One electron in Li₂He₂⁹⁺, with neighbouring nuclei 1.65 bohr apart

Nuclei of charges 3, 3, 2 and 2 are fixed in order round a rectangle whose first side is 1.65 bohr and whose second is 4/3 as long. In atomic units and in the continuum, an electron has h = −∇²/2 − Σ Zₖ/rₖ. Bound its lowest level E.

Final and intermediate bounds are rounded outwards (lower ones down, upper ones up), with their coefficients rounded in the safe direction and distances between nuclei down. Gaps come from the printed bounds.

1. The united atom. With kinetic shares 3/10, 3/10, 1/5, 1/5, h is an average of atoms of charge 10, so E ≥ −10²/2 = −50.

2. One function on each nucleus. With K = (κ² − ∇²)/2, each 1/rₖ is K/κ on e^(−κrₖ) and at most K/(2κ) on its K-orthogonal complement (Coulomb Sturmians). In K's inner product their normalized overlap is S = (1 + κd)e^(−κd) at distance d. So h's nth level is at least −κ²/2 if Σ Zₖ + λₙ ≤ 2κ, where λₙ is the nth largest eigenvalue of SₖₗZₗ.
At κ = 6.51, S is at most 0.0003 (d = 1.65), 0.0001 (d = 2.2) and 0.0001 (d = 2.75), and λ₁ is at most the largest row sum with the weights 1, 1, 0.01, 0.01:
nuclei 1 and 2: 3 + 3·0.0003 + 0.02·0.0001 + 0.02·0.0001 ≤ 3.001
nuclei 3 and 4: 2 + (0.02·0.0003 + 3·0.0001 + 3·0.0001)/0.01 ≤ 2.061
As 10 + 3.001 ≤ 2·6.51, E ≥ −6.51²/2 ≥ −21.191.

3. A ball around each nucleus. For any vector field F, −∇² ≥ div F − F². Take F outward, of size Z(1 − x²) with x = r/a, in disjoint balls of radius a, and zero outside. In a ball that leaves the potential −W, with W ≤ Z²(1 − x²)²/2 + 2Zx/a + Σ Zₖ/(dₖ − ax), summed over the other nuclei at distances dₖ. That sum is convex, so it lies below its chord. The resulting quartic is convex for x ≥ 0.6, and below that x² − x⁴/2 ≥ 0.82x². Outside the balls the attraction is harmonic, so it peaks on a surface, where it's below W. Hence E ≥ −max W.
Nuclei 1 and 2, a = 0.825: the chord runs from 3/1.65 + 2/2.2 + 2/2.75 ≤ 3.455 to 3/0.825 + 2/1.375 + 2/1.925 ≤ 6.130, so
W ≤ 7.955 + 9.948x − 9x² + 9x⁴/2 ≤ max(7.955 + 0.6·9.948 − 0.36·7.38, 13.403) = 13.403.
Nuclei 3 and 4, a = 0.825: the chord runs from 2/1.65 + 3/2.2 + 3/2.75 ≤ 3.667 to 2/0.825 + 3/1.375 + 3/1.925 ≤ 6.165, so
W ≤ 5.667 + 7.347x − 4x² + 2x⁴ ≤ max(5.667 + 0.6·7.347 − 0.36·3.28, 11.014) = 11.014.
So E ≥ −13.403.

4. A trial state. Put e^(−s) at nucleus 1, with s = 3r. Its kinetic energy is (1/2)·3², and its potential is 3·v(s), with v = 1/s − (1/s + 1)e^(−2s).
Charge 3 at the centre: v = 1.
Charge 3 at distance 1.65: s = 4.95 and v ≥ 0.20195.
Charge 2 at distance 2.2: s = 6.6 and v ≥ 0.15151.
Charge 2 at distance 2.75: s = 8.25 and v ≥ 0.12121.
So E ≤ (1/2)·3² − 3·(3 + 3·0.20195 + 2·0.15151 + 2·0.12121) ≤ −7.953.

Result: −13.403 ≤ E ≤ −7.953. Relative to the trial state's total binding, 7.953, the gaps are 529% (united atom), 166% (Sturmians) and 68.5% (balls). A Gaussian basis gives −8.210 (uncertified), 5.193 above the lower bound and 0.257 below the upper. The nuclei repel by 13/1.65 + 12/2.2 + 12/2.75 ≥ 17.696, so the total is at least 4.293, above the −9/2 of separated nuclei.

Second case. Nuclei of charges 3, 3, 2 and 2 are fixed in order round a rectangle whose first side is 2 bohr and whose second is 4/3 as long.

1. The united atom. As in the last case.

2. A ball around each nucleus.
Nuclei 1 and 2, a = 1: the chord runs from 3/2 + 2/2.666 + 2/3.333 ≤ 2.851 to 3 + 2/1.666 + 2/2.333 ≤ 5.058, so
W ≤ 7.351 + 8.207x − 9x² + 9x⁴/2 ≤ max(7.351 + 8.207²/(4·7.38), 11.058) = 11.058.
Nuclei 3 and 4, a = 1: the chord runs from 2/2 + 3/2.666 + 3/3.333 ≤ 3.026 to 2 + 3/1.666 + 3/2.333 ≤ 5.087, so
W ≤ 5.026 + 6.061x − 4x² + 2x⁴ ≤ max(5.026 + 0.6·6.061 − 0.36·3.28, 9.087) = 9.087.
So E ≥ −11.058.

3. A trial state. Put e^(−s) at nucleus 1, with s = 3r. Its kinetic energy is (1/2)·3², and its potential is 3·v(s), with v = 1/s − (1/s + 1)e^(−2s).
Charge 3 at the centre: v = 1.
Charge 3 at distance 2: s = 6 and v ≥ 0.16665.
Charge 2 at distance 2·4/3: s = 8 and v ≥ 0.12499.
Charge 2 at distance 2·5/3: s = 10 and v ≥ 0.099999.
So E ≤ (1/2)·3² − 3·(3 + 3·0.16665 + 2·0.12499 + 2·0.099999) ≤ −7.349.

Result: −11.058 ≤ E ≤ −7.349. Relative to the trial state's total binding, 7.349, the gaps are 580% (united atom) and 50.5% (balls). The nuclei repel by 13/2 + 12/(2·4/3) + 12/(2·5/3) = 14.6, so the total is at least 3.542, above the −9/2 of separated nuclei.

Third case. Nuclei of charges 3, 3, 2 and 2 are fixed in order round a rectangle whose first side is 3 bohr and whose second is 4/3 as long.

1. The united atom. As in the last case.

2. A ball around each nucleus.
Nuclei 1 and 2, a = 1.5: the chord runs from 3/3 + 2/4 + 2/5 = 1.9 to 3/1.5 + 2/2.5 + 2/3.5 ≤ 3.372, so
W ≤ 6.4 + 5.472x − 9x² + 9x⁴/2 ≤ max(6.4 + 5.472²/(4·7.38), 7.372) ≤ 7.415.
Nuclei 3 and 4, a = 1.5: the chord runs from 2/3 + 3/4 + 3/5 ≤ 2.017 to 2/1.5 + 3/2.5 + 3/3.5 ≤ 3.391, so
W ≤ 4.017 + 4.041x − 4x² + 2x⁴ ≤ max(4.017 + 0.6·4.041 − 0.36·3.28, 6.058) = 6.058.
So E ≥ −7.415.

3. A trial state. Put e^(−s) at nucleus 1, with s = 3r. Its kinetic energy is (1/2)·3², and its potential is 3·v(s), with v = 1/s − (1/s + 1)e^(−2s).
Charge 3 at the centre: v = 1.
Charge 3 at distance 3: s = 9 and v ≥ 0.11111.
Charge 2 at distance 4: s = 12 and v ≥ 0.083333.
Charge 2 at distance 5: s = 15 and v ≥ 0.066666.
So E ≤ (1/2)·3² − 3·(3 + 3·0.11111 + 2·0.083333 + 2·0.066666) ≤ −6.399.

Result: −7.415 ≤ E ≤ −6.399. Relative to the trial state's total binding, 6.399, the gaps are 681% (united atom) and 15.9% (balls). The nuclei repel by 13/3 + 12/4 + 12/5 ≥ 9.733, so the total is at least 2.318, above the −9/2 of separated nuclei.